Searching for the best lower bound from a fixed number of operators: 4 electrons in 4 orbitals of 1,2,4-triazole with its C3–H7 bond stretched to 1.20 Å

1,2,4-triazole (C₂H₃N₃, SMILES c1nc[nH]n1, with its heavy atoms numbered from the left), with its C3–H7 bond stretched from 1.07 to 1.20 Å. Bond lengths in Å: N2–C3 1.31; C3–N4 1.35. We keep 4 electrons in 4 localized RHF/6-31G orbitals, and freeze the other 32. Filled in the mean field: 1 = σ(C3–H7), 2 = π(N2–C3). Empty: 3 = σ*(C3–H7), 4 = π*(N2–C3–N4).

Let a_p and b_p remove an up and a down electron from orbital p, and E_pq = a_p†a_q + b_p†b_q. Then H = Σ h_pq E_pq + ½ Σ (pq|rs) (E_pq E_rs − δ_qr E_ps) is defined by these rounded integrals, with h_pq = h_qp and (pq|rs) = (qp|rs) = (rs|pq). Any others are set to zero. That can drop small repulsion integrals, apart from their mean field, which we add to h. With that and the rounding, this H is only a model of the active space. Energies are in millihartree.
h11 = −2001, h22 = −1595, h33 = −1223, h44 = −1274, h13 = −145, h24 = 92
(11|11) = 663, (11|22) = 318, (11|33) = 625, (11|44) = 395, (22|22) = 480, (22|33) = 313, (22|44) = 425, (33|33) = 641, (33|44) = 386, (44|44) = 468
(12|12) = 12, (13|13) = 161, (14|14) = 29, (23|23) = 7, (24|24) = 107, (34|34) = 19
(11|13) = 22, (11|24) = −86, (22|13) = 65, (22|24) = 62, (33|13) = −10, (33|24) = −80, (44|13) = 95, (44|24) = −16
(12|14) = −18, (12|23) = 8, (12|34) = −13, (13|24) = −31, (14|23) = −13, (14|34) = 21, (23|34) = −11

E₀ is the lowest energy of this finite-basis H for 4 electrons with total spin 0. ⟨H⟩ is linear in the moments γ_pq = ⟨E_pq⟩ and Γ(pq|rs) = ⟨E_pq E_rs⟩ − δ_qr γ_ps, the spin-free one- and two-electron reduced density matrices (RDMs). As H is real, we can take the state to be real, with γ_pq = γ_qp and Γ(pq|rs) = Γ(rs|pq) = Γ(qp|sr). Minimizing ⟨H⟩ over all values of the moments that meet a chosen set of necessary conditions is a semidefinite program, and gives a lower bound (the variational 2-RDM method, or bootstrap).

Our operators are the excitations E_pq, the triplet excitations M_pq = √6 b_p†a_q, the singlet pairs S_pq = b_q a_p + b_p a_q, the triplet pairs T_pq = √6 a_q a_p, the hole pairs S† and T†, and c_p = √2 a_p and c†. The square roots only clear fractions. Averaging a state over all directions of its spin leaves γ and Γ unchanged, so we always do so, for trial states too. Then γ and Γ determine the averages of our operators' products. Normal ordering gives
⟨E_pq†E_rs⟩ = δ_pr γ_qs + Γ(qp|rs)
⟨M_pq†M_rs⟩ = 3δ_pr γ_qs − Γ(qp|rs) − 2Γ(qs|rp)
⟨S_pq†S_rs⟩ = Γ(pr|qs) + Γ(ps|qr)
For holes, add 2δ_pq w_rs + 2δ_rs w_pq − δ_ps w_rq − δ_rq w_ps to each Γ(pq|rs), where w = δ − γ.

The N-representability conditions that we impose are:
- Sum rules, two for the number of electrons and one for the total spin: Σ γ_pp = 4, Σ_r Γ(pq|rr) = 3γ_pq and Σ_r Γ(pr|rq) = 0.
- Box bounds: 0 ≤ γ_pp ≤ 2, 0 ≤ Γ(pp|qq) ≤ 4, and any other γ is within ±1 and Γ within ±2.
- ⟨A†A⟩ ≥ 0 for each single operator A above.
- The square O†O has ⟨O†O⟩ ≥ 0 for every real combination O of the operators in a chosen basis, so that their moment matrix ⟨A†B⟩ is positive semidefinite. It has a block for each type of operator, and the constant 1 counts as type E. Complete blocks give the P (S, T), Q (S†, T†) and G (E, M) conditions.

This H is small enough to diagonalize, so we do that first. To make a trial state, we take the main kets of the exact lowest state, and optimize and round their amplitudes. This trial state, which we don't normalize, gives an upper bound. In its kets, pq creates the singlet pair a_p†b_q† + a_q†b_p†, and pp creates a_p†b_p†.
ψ = 100|11 22⟩ − 12|11 44⟩ − 10|22 33⟩ − 2|11 24⟩ − 2|12 34⟩ − 2|22 44⟩ + |33 44⟩
Its energy is U ≈ −4832.733, and its correlation energy, counted from its first ket, is 32. The orbitals hold 1.98, 1.97, 0.02 and 0.03 electrons. By the gap we mean U minus the lower bound, and by a gain or loss a rise or fall of the lower bound. We also solve with complete blocks beforehand, and use that bound and E₀ to judge our progress and decide when to stop.

We start with the operators that come nearest to annihilating ψ, those whose ⟨A†A⟩ in ψ is under 0.2 times its average over all states with this number and spin:
Block E: all but the constant, E11, E22, E31, E32, E41 and E42
Block M: all but M31, M32, M41 and M42
Block S: all but S11, S12 and S22
Block S†: all but S33†, S34† and S44†
Block T: all but T12
Block T†: all but T34†
Block c: c3, c4
Block c†: c1†, c2†
The bound is then −5587.

We may add 6 operators, and want the smallest gap. We first choose them greedily. At each step we look for single operators or small groups that would rule out the current minimizer, and shortlist them, mainly by cheap estimates that use ψ. We try each candidate by solving again, and keep the one that raises the bound most per operator. Those that we show or work through are picked afterwards: the winner, and a sample that favours large gains and violations. Choices are made before rounding, and ties or very near ties are broken arbitrarily. Gains, losses and computed bounds follow from the rounded gaps, so a very small gain or loss shows as zero. Moments, matrix entries, weights and other diagnostics are each rounded from unrounded values, so they can disagree in the last digits, or show as zero when small. Numbers are computed in floating point unless they are called proved. Proved bounds are rounded outwards, and the windows between them come from the printed numbers, as do percentages. By the minimizer we mean the optimal moments, taken near their analytic centre if they aren't unique.

The dual solution is a certificate: it writes ⟨H⟩ as the bound plus nonnegative terms, such as weighted squares. A term's slack is its value in ψ, so the slacks add up to the gap and show where the bound, or ψ, falls short. In a tight certificate, an operator's square can therefore have a large weight only if the operator nearly annihilates ψ. A certificate's split into squares isn't unique, so squares that we quote in different places can come from different splits.

Step 1. The gap is 754. We try 23 candidates, and show 7.
Slack in each block or other part of the certificate, leaving out any that rounds to zero: box bounds 727, single operators 10, E 3, M 4, S 3, S† 4, T 1, T† 1, c 1.
Terms with most slack, taking at most one from each block: 161(2 + Γ(13|13)) has 290; 107(2 + Γ(24|24)) has 189; 62(2 − Γ(13|24)) has 122.
(a) The minimizer has Γ(13|13) = −2 (−0.20 in ψ; coefficient 161 in ⟨H⟩, counting every term with this moment), γ11 = 2, γ33 = 0 and Γ(13|31) = 0. For O = E13 + 0.6 E31,
⟨O†O⟩ = [γ33 + Γ(13|31)] + 0.36[γ11 + Γ(13|31)] + 1.2Γ(13|13) = 0.00 + 0.72 − 2.40 = −1.68, against 0.50 in ψ.
Adding E31 would constrain Γ(13|13), Γ(13|24) and γ13, whose box-bound terms have slack 290 + 122 + 1 = 413. It gains 413.
(b) The minimizer has Γ(13|24) = 2 (0.04 in ψ; coefficient −62 in ⟨H⟩), Γ(14|23) = 2 (0.04 in ψ; coefficient −26 in ⟨H⟩), γ22 = 2, γ44 = 0, Γ(11|44) = 0, Γ(14|41) = 0, Γ(22|33) = 0 and Γ(23|32) = 0. For O = M14 + 0.6 M32,
⟨O†O⟩ = [3γ44 − 2Γ(11|44) − Γ(14|41)] + 0.36[3γ22 − 2Γ(22|33) − Γ(23|32)] − 1.2[2Γ(13|24) + Γ(14|23)] = 0.00 + 2.16 − 7.20 = −5.04, against 2.0 in ψ.
Adding M32 would constrain Γ(13|24), Γ(14|23), Γ(23|23) and Γ(13|22), whose box-bound terms have slack 122 + 51 + 14 + 1 = 188. It gains 176.
Gains from other candidates: E42 → 311; M31 → 378; M42 → 277; S12 → 105; S44† → 258.
We keep E31, which moves an electron from σ(C3–H7) to σ*(C3–H7). To see why E13 and E31 go together, note that E13|22 33⟩ = E31|11 22⟩. These kets have amplitudes −10 and 100 in ψ, so they cancel in E13 + 0.1 E31. Its square averages to 0.00081 in ψ, against 0.020 for E13 alone. The new certificate has E31 in the square of E13 − 0.39 E24 + 0.22 E31 + 0.03 E44 + …, with weight 370, and its cross terms with E31 supply all of the coefficient 161 of Γ(13|13) in ⟨H⟩.

Step 2. The gap is 341. We try 19 candidates, and show 9.
Terms with most slack: 107(2 + Γ(24|24)) has 189; 29(2 + Γ(14|14)) has 57.
(a) The minimizer has Γ(14|23) = 2 (0.04 in ψ; coefficient −26 in ⟨H⟩), γ11 = 1.97, γ44 = 0.01, Γ(11|33) = 0.03, Γ(13|24) = 0.22, Γ(13|31) = 0.03, Γ(22|44) = 0.01 and Γ(24|42) = 0.01. For O = M24 + 0.5 M31,
⟨O†O⟩ = [3γ44 − 2Γ(22|44) − Γ(24|42)] + 0.25[3γ11 − 2Γ(11|33) − Γ(13|31)] − [Γ(13|24) + 2Γ(14|23)] = 0.00 + 1.46 − 4.22 = −2.76, against 1.5 in ψ.
Adding M31 would constrain Γ(14|23), whose box-bound term has slack 51. It gains 50.
(b) The minimizer has Γ(24|24) = −2 (−0.24 in ψ; coefficient 107 in ⟨H⟩) and γ22 = 1.99. For O = E24 + 0.6 E42,
⟨O†O⟩ = [γ44 + Γ(24|42)] + 0.36[γ22 + Γ(24|42)] + 1.2Γ(24|24) = 0.02 + 0.72 − 2.40 = −1.66, against 0.46 in ψ.
Adding E42 would constrain Γ(24|24), whose box-bound term has slack 189. It gains 191.
(c) The minimizer has Γ(14|14) = −2 (−0.04 in ψ; coefficient 29 in ⟨H⟩), Γ(11|11) = 1.94 and Γ(44|44) = 0.00. For O = S11† + 0.6 S44†,
⟨O†O⟩ = [4 − 4γ11 + 2Γ(11|11)] + 0.36[4 − 4γ44 + 2Γ(44|44)] + 2.4Γ(14|14) = 0.00 + 1.43 − 4.80 = −3.37, against 1.4 in ψ.
Adding S44† would constrain Γ(24|24) and Γ(14|14), whose box-bound terms have slack 189 + 57 = 246. It gains 245.
Gains from other candidates: E41 → 105; M32 → 63; M41 → 106; M42 → 228; S11 → 65; S22 → 201.
We keep S44†, which puts a singlet pair into π*(N2–C3–N4). Note that S22†|11 44⟩ = S44†|11 22⟩. These kets have amplitudes −12 and 100 in ψ, so they cancel in S22† + 0.12 S44†. Its square averages to 0.00002 in ψ, against 0.056 for S22† alone. The new certificate has S44† in the square of S22† + 0.27 S11† + 0.2 S44† + …, with weight 135, and its cross terms with S44† supply all of the coefficient 107 of Γ(24|24) in ⟨H⟩.

Step 3. The gap is 96.2. We try 17 candidates, and show 11.
Terms with most slack: 26(2 − Γ(14|23)) has 51; the square of E13 − 0.58 E24 + 0.29 E31 + 0.06 E44 + … with weight 220 has 18.
(a) The minimizer has Γ(23|23) = −2 (0.00 in ψ; coefficient 7 in ⟨H⟩), γ22 = 1.93, γ33 = 0.04, Γ(22|33) = 0.06 and Γ(23|32) = −0.03. For O = M23 − 0.6 M32,
⟨O†O⟩ = [3γ33 − 2Γ(22|33) − Γ(23|32)] + 0.36[3γ22 − 2Γ(22|33) − Γ(23|32)] + 3.6Γ(23|23) = 0.03 + 2.05 − 7.20 = −5.12, against 2.1 in ψ.
Adding M32 would constrain Γ(14|23) and Γ(23|23), whose box-bound terms have slack 51 + 14 = 65. It gains 63.8.
(b) The minimizer has Γ(14|23) = 2 (0.04 in ψ; coefficient −26 in ⟨H⟩), Γ(11|22) = 3.80, Γ(12|21) = −1.90, Γ(13|24) = 0.38, Γ(33|44) = 0.02 and Γ(34|43) = 0.00. For O = S34 − 0.7 S12,
⟨O†O⟩ = [Γ(33|44) + Γ(34|43)] + 0.49[Γ(11|22) + Γ(12|21)] − 1.4[Γ(13|24) + Γ(14|23)] = 0.02 + 0.93 − 3.33 = −2.38, against 0.85 in ψ.
Adding S12 would constrain Γ(14|23), whose box-bound term has slack 51. It gains 54.5.
(c) The minimizer has Γ(14|23) = 2 (0.04 in ψ; coefficient −26 in ⟨H⟩). For A = S12† and B = S34†,
⟨A†A⟩ = 2 − γ11 − γ22 + Γ(11|22) + Γ(12|21) = 0.00
⟨A†B⟩ = Γ(13|24) + Γ(14|23) = 2.38, ⟨B†B⟩ = 2 − γ33 − γ44 + Γ(33|44) + Γ(34|43) = 1.91
So O = A − 0.7B has ⟨O†O⟩ = −2.4, against 0.85 in ψ.
Adding S34† would constrain Γ(14|23), whose box-bound term has slack 51. It gains 56.6.
Gains from other candidates: E32 → 62.2; E41 → 49.5; M41 → 50.0; M42 → 53.6; S11 → 10.8; S22 → 15.4; T12 → 30.5; T34† → 30.5.
We keep M32, which moves an electron from π(N2–C3) to σ*(C3–H7) and flips its spin. The new certificate has M32 in the square of M14 + 0.14 M32 + 0.14 M34 − 0.1 M43 + …, with weight 92, and its cross terms with M32 supply all of the coefficient −26 of Γ(14|23) in ⟨H⟩.

Step 4. The gap is 32.4. We try 17 candidates.
Slack by part: single operators 0.3, E 13.3, M 13.0, S 3.3, S† 2.3, T 0.1, T† 0.1.
As a check, we then solve for each operator not yet in block E, with these gains: the constant → 0.5; E11 → 0.5; E22 → 0.6; E32 → 3.3; E41 → 4.5; E42 → 0.3.
And for each not yet in block M: M31 → 14.9; M41 → 1.9; M42 → 6.0.
And for each not yet in block S: S11 → 12.3; S12 → 5.3; S22 → 1.4.
And for each not yet in block S†: S33† → 13.4; S34† → 6.2.
The same check in blocks T and T† gives only gains that round to zero.
The best of these is also the best of our candidates. We keep M31, which moves an electron from σ(C3–H7) to σ*(C3–H7) and flips its spin. Note that M13|22 33⟩ = −M31|11 22⟩. These kets have amplitudes −10 and 100 in ψ, so they cancel in M13 − 0.1 M31. Its square averages to 0.0024 in ψ, against 0.061 for M13 alone. The new certificate has M31 in the square of M13 − 0.38 M44 − 0.25 M33 − 0.15 M31 + …, with weight 106, and its cross terms with M31 supply 96 of the coefficient 161 of Γ(13|13) in ⟨H⟩.

Step 5. The gap is 17.53. We try 14 candidates.
Slack by part: single operators 0.2, E 5.5, M 9.0, S 0.7, S† 1.9, T 0.1, T† 0.1.
Terms with most slack: the square of M14 − 0.66 M43 − 0.42 M23 + 0.35 M12 + … with weight 52 has 4.3; the square of E13 − 0.38 E24 + 0.18 E31 − 0.17 E33 + … with weight 176 has 3.9; the square of S22† + 0.34 S13† + 0.3 S11† + 0.18 S44† + … with weight 140 has 1.8.
The off-diagonal moments that lower the minimizer's energy most, relative to ψ, are Γ(13|13) = −0.28 (−0.20 in ψ; coefficient 161 in ⟨H⟩), Γ(13|24) = 0.23 (0.04 in ψ; coefficient −62 in ⟨H⟩), γ24 = −0.061 (−0.034 in ψ; coefficient 184 in ⟨H⟩) and Γ(24|24) = −0.28 (−0.24 in ψ; coefficient 107 in ⟨H⟩).
As a check, we then solve for each operator not yet in block E, with these gains: the constant → 0.02; E11 → 0.02; E22 → 0.01; E32 → 0.00; E41 → 0.40; E42 → 3.29.
And for each not yet in block M: M41 → 3.22; M42 → 1.56.
And for each not yet in block S: S11 → 3.12; S12 → 0.01; S22 → 2.24.
And for each not yet in block S†: S33† → 1.47; S34† → 1.37.
The best of these is also the best of our candidates. We keep E42, which moves an electron from π(N2–C3) to π*(N2–C3–N4). Note that E24|11 44⟩ = E42|11 22⟩. These kets have amplitudes −12 and 100 in ψ, so they cancel in E24 + 0.12 E42. Its square averages to 0.0024 in ψ, against 0.031 for E24 alone. The new certificate has E42 in the square of E13 − 0.56 E24 + 0.16 E31 − 0.1 E42 + …, with weight 93, and its cross terms with E42 supply −19 of the coefficient −62 of Γ(13|24) in ⟨H⟩.

If a square averages to −v at the minimizer, forcing it up to zero should raise the bound by about kv²/2, where k is its stiffness. A new operator often gains more than that, since it allows other squares too. One extra solve gives the stiffness of every square: 1/k = gᵀ(∇²Φ)⁻¹g, where g is the gradient of that average with respect to the independent moments, and Φ = −μ Σ log det is the interior-point solver's barrier, summed over the blocks and scalar inequalities, at the central path's point with μ = gap/200. These estimates can be a poor guide, so we leave them out at steps where box bounds account for much of the gap, and out of a step's table, or its set of worked examples, if that has an estimate far above the gap.

Step 6. The gap is 14.24. We try 11 candidates, and show 7.
(a) The minimizer has Γ(14|23) = 0.24 (0.04 in ψ; coefficient −26 in ⟨H⟩), Γ(14|14) = −0.22 (−0.04 in ψ; coefficient 29 in ⟨H⟩), γ11 = 1.96, γ33 = 0.043, γ44 = 0.04, Γ(14|32) = 0.001, Γ(14|41) = −0.04 and Γ(23|32) = −0.038. For O = E23 − 0.9 E14 − 0.2 E41,
⟨O†O⟩ = [γ33 + Γ(23|32)] + 0.81[γ44 + Γ(14|41)] + 0.04[γ11 + Γ(14|41)] − 1.8Γ(14|32) − 0.4Γ(14|23) + 0.36Γ(14|14) = 0.005 + 0.000 + 0.077 − 0.002 − 0.096 − 0.079 = −0.095, against 0.052 in ψ.
Adding E41 would give the enlarged matrix the lowest eigenvalue −0.052, whose eigenvector's square has stiffness 2100, which suggests a gain of 2.8. It gains 3.19.
(b) The minimizer has Γ(13|13) = −0.28 (−0.20 in ψ; coefficient 161 in ⟨H⟩), Γ(11|11) = 1.95, Γ(33|33) = 0.01, Γ(34|34) = −0.006 and Γ(44|44) = 0.01. For O = S33 + 0.8 S44 + 0.2 S11,
⟨O†O⟩ = 2Γ(33|33) + 1.28Γ(44|44) + 0.08Γ(11|11) + 3.2Γ(34|34) + 0.8Γ(13|13) + 0.64Γ(14|14) = 0.020 + 0.013 + 0.156 − 0.019 − 0.224 − 0.141 = −0.195, against 0.064 in ψ.
Adding S11 would give eigenvalue −0.11 and stiffness 470, so we expect 2.8. It gains 5.24.
Gains from other candidates: E22 → 0.21; M41 → 2.93; M42 → 2.77; S33† → 2.59; S34† → 1.34.
We keep S11, which takes a singlet pair from σ(C3–H7). Note that S33|22 33⟩ = S11|11 22⟩. These kets have amplitudes −10 and 100 in ψ, so they cancel in S33 + 0.1 S11. Its square averages to 0.00005 in ψ, against 0.039 for S33 alone. The new certificate has S11 in the square of S33 − 0.45 S13 + 0.15 S44 + 0.12 S11 + …, with weight 123, and its cross terms with S11 supply 60 of the coefficient 161 of Γ(13|13) in ⟨H⟩.

With 6 operators added, the bound is −4841.73 and the gap is 9.00.

Later choices can make earlier ones redundant, so we next try swaps. We take out each of the added operators in turn, try up to 20 likely others in its place, and list the best of them. For up to seven rounds we make the best swap, unless it gains very little. After the first round, a table may show only the best swap and a random sample of the others.

Swap 1. The gap is 9.00.
take out | gap without it | put in | gap then
E31 | 13.85 | M42 | 11.33
E42 | 14.41 | M42 | 12.13
M31 | 19.46 | M42 | 9.01
M32 | 24.64 | S33† | 8.66
S11 | 14.24 | E41 | 11.05
S44† | 24.34 | M42 | 14.20
Without M32, the minimizer has Γ(23|23) = −2 (0.00 in ψ; coefficient 7 in ⟨H⟩), γ22 = 1.94, γ33 = 0.03, Γ(22|22) = 1.93 and Γ(33|33) = 0.03. For O = S22† + 0.6 S33†,
⟨O†O⟩ = [4 − 4γ22 + 2Γ(22|22)] + 0.36[4 − 4γ33 + 2Γ(33|33)] + 2.4Γ(23|23) = 0.10 + 1.42 − 4.80 = −3.28, against 1.5 in ψ.
We swap M32 for S33†.

Swap 2. The gap is 8.66.
take out | gap without it | put in | gap then
E31 | 14.44 | M42 | 10.39
E42 | 20.69 | S34† | 12.21
M31 | 55.8 | S34† | 5.55
S11 | 13.79 | S34† | 7.12
S33† | 24.64 | M32 | 9.00
S44† | 21.09 | M42 | 7.62
Without M31, the minimizer has Γ(14|23) = 2 (0.04 in ψ; coefficient −26 in ⟨H⟩). For A = S12† and B = S34†,
⟨A†A⟩ = 2 − γ11 − γ22 + Γ(11|22) + Γ(12|21) = 0.01
⟨A†B⟩ = Γ(13|24) + Γ(14|23) = 2.10, ⟨B†B⟩ = 2 − γ33 − γ44 + Γ(33|44) + Γ(34|43) = 1.95
So O = A − 0.6B has ⟨O†O⟩ = −1.8, against 0.61 in ψ.
We swap M31 for S34†.

Swap 3. The gap is 5.55.
Off the diagonal, the energy is lowered most by Γ(13|13) = −0.228 (−0.197 in ψ; coefficient 161 in ⟨H⟩), Γ(13|22) = −0.04 (0.00 in ψ; coefficient 130 in ⟨H⟩) and γ24 = −0.059 (−0.034 in ψ; coefficient 184 in ⟨H⟩).
take out | gap without it | put in | gap then
E31 | 10.88 | M42 | 9.87
E42 | 12.24 | S22 | 11.24
S11 | 7.61 | S22 | 5.20
S33† | 23.30 | S22 | 7.57
S44† | 20.70 | S22 | 8.24
Without S11, the minimizer has Γ(44|44) = 0.019 (0.029 in ψ), Γ(24|24) = −0.264 (−0.236 in ψ; coefficient 107 in ⟨H⟩) and Γ(22|22) = 1.96. For O = S44 + 0.1 S22,
⟨O†O⟩ = 2Γ(44|44) + 0.02Γ(22|22) + 0.4Γ(24|24) = 0.038 + 0.039 − 0.106 = −0.029, against 0.0031 in ψ.
We swap S11 for S22.

Swap 4. The gap is 5.20.
Terms with most slack: the square of M43 − 0.68 M21 − 0.32 M12 − 0.12 M34 + … with weight 13 has 1.3; the square of S12† − 0.11 S34† + 0.04 S23† + … with weight 123 has 1.0.
take out | gap without it | put in | gap then
E31 | 11.61 | S11 | 10.09
E42 | 11.94 | S11 | 11.24
S22 | 7.61 | S11 | 5.55
S33† | 19.32 | S11 | 7.57
S34† | 55.5 | S12 | 6.73
S44† | 68.7 | S11 | 8.24
These swaps would gain very little, if anything, so we stop.

A greedy search favours the blocks that it has already opened. So for each block that lacks more than 4 operators at the start, we also try filling it first, and using the others only once it stops gaining. In both stages we undo any last steps that gain little per operator. These are the operators picked, with the gap after each:
Block E first: E31 → 341; E42 → 149.9; E41 → 49.9; E32 → 35.0; the constant and E11 → 30.5.
We also try a beam search, with a tighter shortlist. It extends each basis by only its most promising candidates, and keeps the best four such bases of each size, counting those with equal gaps as one. It picks these, with the gap after each: E31 → 341; S44† → 96.2; M32 → 32.4; S33† → 19.04; S34† → 13.86; E42 → 7.60.

We can also work downwards, by completing blocks and then repeatedly dropping the new operators that the certificate needs least, until few enough are left:
blocks completed | new operators | gap with them all | left after pruning | gap
all | 23 | 1.855 | 1, E22, E42, M42, S11, S33† | 16.82
We also try completing block E, but even that doesn't beat the greedy choice, so we don't prune it.

The best choice that we kept is E31, E42, S22, S33†, S34† and S44†, with a gap of 5.20 against the greedy 9.00. It has 3 operators in common with the greedy choice.

Completing every block, which gives all of P, Q and G, would leave a gap of 1.855. Adding the T1 and T2 conditions as well, ⟨O†O + OO†⟩ ≥ 0 for every cubic O, would leave 0.297.

The sum-of-squares certificate for the conditions that we chose, rounded to rational numbers and verified in exact arithmetic, proves E₀ ≥ −4837.93. These are some of its main squares:
weight | operator | slack
246 | E13 − 0.19 E24 − 0.16 E33 + 0.12 E31 + … | 0.6
215 | S11† + 0.12 S33† + 0.07 S22† − 0.07 S13† + … | 0.3
159 | S24† + 0.47 S22† − 0.3 S13† + 0.04 S44† | 0.1
123 | S12† − 0.11 S34† + 0.04 S23† + … | 1.0
93 | S44 + 0.48 S24 + 0.14 S22 + 0.13 S13 + … | 0.3
73 | S22† + 0.31 S13† + 0.13 S44† + … | 0.04
Since E13 takes an electron from the nearly empty σ*(C3–H7), it nearly annihilates ψ, and its square averages to only 0.020 there.

With the trial state, we have proved −4837.93 ≤ E₀ ≤ −4832.73, a window of 5.20, or 16% of ψ's correlation energy. Our earlier diagonalization gave E₀ ≈ −4833.03, so the lower bound is off by 4.90 and the upper by 0.30.